Ground state of 17 particles with the inverse-cube repulsion 1/r³ in a 2D Mexican-hat trap

17 identical classical particles move in 2 dimensions, each with the energy U = ρ⁴/4 − ρ² at distance ρ from the centre. Each of the 136 pairs adds v = 1/r³, with r the straight-line distance. Enclose the lowest energy E₀ over all configurations.

Bounds, including the cost of any other n, are rounded outwards (lower ones down, upper ones up). Gaps come from the printed bounds.

The tangent in r² at r = 2.38 gives v ≥ 0.18544 − 0.019643r² (rounded outwards). As Σ_pairs r² ≤ 17 Σρ², each particle is left with U − 0.333931ρ² ≥ −1.7794, and E₀ ≥ −5.1. A regular 17-gon at ρ = 2.03 has the distances 0.746, 1.467, 2.137, 2.735, 3.24, 3.634, 3.905, 4.043. Unrounded, they give v = 2.41, 0.317, 0.102, 0.0489, 0.0294, 0.0208, 0.0168, 0.0151, with U = 0.1246, so E₀ ≤ 52.5.

The best of 600 numerical descents (one mirror line), with its particles grouped by ρ, and with distances and energies from the unrounded positions:
particles | ρ | azimuths φ (°) | nearest r | ΣU | Σv within
5 | 0.98 | 36 108 180 252 324 | 1.09 to 1.1 | −3.639 | 4.065
12 | 1.93 to 2.07 | 0 30 60 90 120 150 180 210 240 270 300 330 | 1.02 to 1.05 | 0.279 | 13.270
Pairs between rows add 13.480. The total, verified and rounded up, gives E₀ ≤ 27.455.

Let K(x, x′) = Σ_m K_m(ρ, ρ′) cos m(φ − φ′). If each K_m is a positive semidefinite form in a few functions of ρ, then Σ_ij K, with i = j included, is a sum of squares. Subtracting it and sharing the one-body terms among the pairs gives E₀ ≥ 136 min [v − 2K(x, x′) + W(x) + W(x′)] with W = [U − K(x, x)]/16. With functions adapted to the trial configuration above, a semidefinite program picks K at sampled positions, and the minimum is then bounded rigorously on small cells, and far out by the growth of U. Its dual, the relaxed optimum, is a pair distribution that no configuration need have. The table gives its (uncertified) particle count and mean ρ in zones cut midway between the rows above. Gaps are relative to 17a|v′(a)| = 45.3, with a = 1.04 the median nearest distance.
functions for m = 0, 1, … | relaxed optimum | lower bound | gap | seconds
3 2 1 1 | 0.36 at 1.06, 16.64 at 1.78 | 10.2 | 38% | 3.9
4 2 2 2 1 1 | 2.25 at 0.75, 14.75 at 1.84 | 17.76 | 21% | 5.0
5 4 3 3 2 2 1 1 1 1 | 4.29 at 0.91, 12.71 at 1.95 | 25.60 | 4.1% | 5.6
7 5 5 4 4 4 3 3 2 2 2 1 1 1 | 5.18 at 1, 11.82 at 2.01 | 27.334 | 0.27% | 13
9 8 7 7 6 6 5 5 4 4 4 3 3 2 2 2 1 1 1 | 5.11 at 0.99, 11.89 at 2.01 | 27.367 | 0.19% | 29

A harmonic costs nothing on a thin ring where its own sum vanishes. On the trial's largest row, the unrounded angles give Σ_ij cos m(φ − φ′) = 1×10⁻⁸, 4×10⁻⁵, 2×10⁻⁵, 4×10⁻⁸, 0.01, 0, 0.02, 5×10⁻⁷, 0.0002, 0.0008, 2×10⁻⁶, 143.86, 2×10⁻⁶, 0.002 for m = 1 to 14. Most of the best kernel's gap of 0.088 is lost in passing from sampled positions to whole cells.

The number n of particles with ρ < 1.4375 is 5 in the trial and 5.11 in the best kernel's relaxed optimum. Once n is fixed, pairs with two, one or no particles there can have separate minima. For n = 5 a new kernel gives 10 × 0.163483 + 60 × 0.199317 + 66 × 0.209204 ≥ 27.401. One more kernel is made for n = 0 to 4 together and one for n = 6 to 17 together (63 s in all), and each n takes the best bound from any kernel, the earlier ones included:
n | E, at least
0 to 2 | 28.885
3 | 28.416
4 | 27.892
5 | 27.401
6 | 27.642
7 | 28.081
8 to 17 | 28.505
Every ground state thus has n = 5, and any other n costs at least 0.18 more. In all, 27.401 ≤ E₀ ≤ 27.455, a gap of 0.12% against the tangent's 72%.